Bounds from the relative motion of a pair: 4 spin-polarized electrons in a 2D trap at coupling 5

In the 2D continuum and in oscillator units, 4 spin-polarized electrons have H = Σ (pᵢ² + rᵢ²)/2 + Σ 5/rᵢⱼ, with six pairs. Bound the lowest energy E.

Final and intermediate bounds are rounded outwards (lower ones down, upper ones up), with their coefficients rounded in the safe direction. Gaps come from the printed bounds.

1. Hall and Post's identity. Σ pᵢ² = ((Σ pᵢ)² + Σ (pᵢ − pⱼ)²)/4, and the same holds for positions. So H is the centre of mass, at 1, plus 1/2 of a sum over pairs of h = −∇² + r²/4 + 10/r. All 6 pairs are odd in r.

2. The pair. If φu > 0 and Q = r(h − ε)(φu)/φ ≥ 0, then h ≥ ε at that angular momentum, by Barta's inequality. The polynomial u is the series solution of Q = 0, cut off and rounded down.
Odd pairs are lowest at ℓ = 1.
ε = 6.1, φ = r·exp(−0.12r²): Q = −ru″ − (3 − 0.48r²)u′ + (10 − 5.14r + 0.1924r³)u.
Then u = 1 + 3.3r gives Q ≥ 0.1 + 27.8r − 15.4r² + 0.192r³ + 0.634r⁴ ≥ r(r − 2.747)²(3.6751 + 0.634r), term by term.
ε = 6.36, φ = r·exp(−0.2r²): Q = −ru″ − (3 − 0.8r²)u′ + (10 − 4.76r + 0.09r³)u.
Then u = 1 + 3.3r + 3.5r² gives Q ≥ 0.1 + 0.24r + 21.9r² − 11.0r³ + 0.297r⁴ + 0.315r⁵ ≥ r²(r − 3.112)²(2.2575 + 0.315r), term by term.
ε = 6.48, φ = r·exp(−0.23r²): Q = −ru″ − (3 − 0.92r²)u′ + (10 − 4.64r + 0.0384r³)u.
Then u = 1 + 3.33r + 3.58r² + 1.56r³ gives Q ≥ 0.01 + 0.02r + 0.0124r² + 5.614r³ − 2.805r⁴ + 0.1374r⁵ + 0.05990r⁶ ≥ r³(r − 3.26)²(0.5279 + 0.05990r), term by term.
ε = 6.519, φ = r·exp(−0.245r²): Q = −ru″ − (3 − 0.98r²)u′ + (10 − 4.559r + 0.0099r³)u.
Then u = 1 + 3.333r + 3.596r² + 1.602r³ + 0.2784r⁴ gives Q ≥ 0.001 + 0.003r + 0.001193r² + 0.002296r³ + 0.22335r⁴ − 0.14230r⁵ + 0.015859r⁶ + 0.0027561r⁷ ≥ r⁴(r − 2.66)²(0.03052 + 0.0027561r), term by term.
The first polynomial gives E ≥ 1 + 3·6.1 = 19.3, and the last E ≥ 1 + 3·6.519 ≥ 20.55.

3. A trial state. Fill the unit oscillator's orbitals, labelled by right and left circular quanta: (0,0) (1,0) (0,1) (2,0) for all spins parallel. The pair distribution follows from the form factors ⟨a|e^(ik·r)|b⟩, quoted without e^(−x/2), where x = k²/2. Each mode contributes the Laguerre polynomial Lₙ(y) on the diagonal, and the squared modulus (m!/n!)y^(n−m)[Lₘ^(n−m)(y)]² between m < n quanta, with y = x/2. The squared form factors between different orbitals are x/2 for (0,0)(1,0), (0,0)(0,1); x²/8 for (0,0)(2,0); x²/4 for (1,0)(0,1); x − x²/2 + x³/16 for (1,0)(2,0); x³/16 for (0,1)(2,0).
The diagonal form factors sum to 4 − 2x + x²/8, whose square is 16 − 16x + 5x² − x³/2 + x⁴/64.
Exchange removes the sum of all squared moduli, 4 + 3x²/2 + x⁴/64.
Halving the rest, Σ⟨e^(ik·rᵢⱼ)⟩ = (6 − 8x + 7x²/4 − x³/4)e^(−x). By Fourier transformation, xʲe^(−x) adds to ⟨rˢ⟩ the Gaussian's value times (−s/2)(1 − s/2)…(j − 1 − s/2).
In Σ⟨1/rᵢⱼ⟩ the powers of x count as 1, 1/2, 3/4, 15/8 times √(π/2), which gives (6 − 4 + 21/16 − 15/32)·√(π/2) ≤ 3.5642.
No particle can lose a quantum, so the centre of mass is in its ground state, and the relative motion has the oscillator energy 4 + 3 = 7, half of it kinetic.

4. The upper bound. Stretching only the relative coordinates by t gives ⟨H⟩ ≤ 1 + 7/(2t²) + 7t²/2 + 17.821/t. At t = 1.5, E ≤ 22.32.

Result: 20.55 ≤ E ≤ 22.32. Relative to the trial energy's rise above the free level, 22.32 − 8 = 14.32, the gaps are 21.1% (first polynomial) and 12.4% (last polynomial). The pair's numerical solution, which guided each ε, would raise 20.55 to 20.58 (uncertified).

Second case. 4 spin-polarized electrons have H = Σ (pᵢ² + rᵢ²)/2 + Σ 15/(2rᵢⱼ), with six pairs.

1. Hall and Post's identity. Σ pᵢ² = ((Σ pᵢ)² + Σ (pᵢ − pⱼ)²)/4, and the same holds for positions. So H is the centre of mass, at 1, plus 1/2 of a sum over pairs of h = −∇² + r²/4 + 15/r. All 6 pairs are odd in r.

2. The pair.
Odd pairs are lowest at ℓ = 1.
ε = 7.8, φ = r·exp(−0.13r²): Q = −ru″ − (3 − 0.52r²)u′ + (15 − 6.76r + 0.1824r³)u.
Then u = 1 + 5r gives Q ≥ 68.24r − 31.2r² + 0.1824r³ + 0.912r⁴ ≥ r(r − 3.311)²(6.2216 + 0.912r), term by term.
ε = 8.04, φ = r·exp(−0.19r²): Q = −ru″ − (3 − 0.76r²)u′ + (15 − 6.52r + 0.1056r³)u.
Then u = 1 + 5r + 8.5r² + 6.5r³ gives Q ≥ 0.48r + 1.2r² + 55.1r³ − 27.1r⁴ + 0.897r⁵ + 0.686r⁶ ≥ r³(r − 3.22)²(5.314 + 0.686r), term by term.
ε = 8.15, φ = r·exp(−0.22r²): Q = −ru″ − (3 − 0.88r²)u′ + (15 − 6.39r + 0.0564r³)u.
Then u = 1 + 5r + 8.57r² + 6.73r³ + 2.55r⁴ gives Q ≥ 0.05r + 0.05r² + 0.1273r³ + 13.29r⁴ − 6.836r⁵ + 0.3795r⁶ + 0.1438r⁷ ≥ r⁴(r − 3.198)²(1.2992 + 0.1438r), term by term.
The first polynomial gives E ≥ 1 + 3·7.8 = 24.4, and the last E ≥ 1 + 3·8.15 = 25.45.

3. A trial state. As in the last case.

4. The upper bound. Stretching only the relative coordinates by t gives ⟨H⟩ ≤ 1 + 7/(2t²) + 7t²/2 + 26.732/t. At t = 1.64, E ≤ 28.02.

Result: 25.45 ≤ E ≤ 28.02. Relative to the trial energy's rise above the free level, 28.02 − 8 = 20.02, the gaps are 18.1% (first polynomial) and 12.8% (last polynomial). The pair's numerical solution would raise 25.45 to 25.63 (uncertified).

Third case. 4 spin-polarized electrons have H = Σ (pᵢ² + rᵢ²)/2 + Σ 10/rᵢⱼ, with six pairs.

1. Hall and Post's identity. Σ pᵢ² = ((Σ pᵢ)² + Σ (pᵢ − pⱼ)²)/4, and the same holds for positions. So H is the centre of mass, at 1, plus 1/2 of a sum over pairs of h = −∇² + r²/4 + 20/r. All 6 pairs are odd in r.

2. The pair.
Odd pairs are lowest at ℓ = 1.
ε = 9.2, φ = r·exp(−0.11r²): Q = −ru″ − (3 − 0.44r²)u′ + (20 − 8.32r + 0.2016r³)u.
Then u = 1 + 6.6r gives Q ≥ 0.2 + 123r − 52.1r² + 0.201r³ + 1.33r⁴ ≥ r(r − 3.564)²(9.6812 + 1.33r), term by term.
ε = 9.44, φ = r·exp(−0.17r²): Q = −ru″ − (3 − 0.68r²)u′ + (20 − 8.08r + 0.1344r³)u.
Then u = 1 + 6.6r + 15r² + 16r³ gives Q ≥ 0.2 + 3.92r + 11.1r² + 219r³ − 95.8r⁴ + 2.01r⁵ + 2.15r⁶ ≥ r³(r − 3.555)²(17.296 + 2.15r), term by term.
ε = 9.60, φ = r·exp(−0.2r²): Q = −ru″ − (3 − 0.8r²)u′ + (20 − 8r + 0.09r³)u.
Then u = 1 + 6.66r + 15.6r² + 17.6r³ + 10.5r⁴ gives Q ≥ 0.02 + 0.4r + 0.048r² + 0.25r³ + 112.0r⁴ − 49.00r⁵ + 1.584r⁶ + 0.945r⁷ ≥ r⁴(r − 3.637)²(8.4579 + 0.945r), term by term.
ε = 9.706, φ = r·exp(−0.24r²): Q = −ru″ − (3 − 0.96r²)u′ + (20 − 7.786r + 0.0196r³)u.
Then u = 1 + 6.66r + 15.6r² + 17.7r³ + 10.9r⁴ + 3.75r⁵ + 0.672r⁶ gives Q ≥ 0.02 + 0.614r + 1.038r² + 0.91r³ + 0.04433r⁴ + 0.03836r⁵ + 2.589r⁶ − 1.148r⁷ + 0.0735r⁸ + 0.01317r⁹ ≥ r⁶(r − 3.843)²(0.17472 + 0.01317r), term by term.
The first polynomial gives E ≥ 1 + 3·9.2 = 28.6, and the last E ≥ 1 + 3·9.706 ≥ 30.11.

3. A trial state. As in the last case.

4. The upper bound. Stretching only the relative coordinates by t gives ⟨H⟩ ≤ 1 + 7/(2t²) + 7t²/2 + 35.642/t. At t = 1.8, E ≤ 33.23.

Result: 30.11 ≤ E ≤ 33.23. Relative to the trial energy's rise above the free level, 33.23 − 8 = 25.23, the gaps are 18.4% (first polynomial) and 12.4% (last polynomial). The pair's numerical solution would raise 30.11 to 30.17 (uncertified).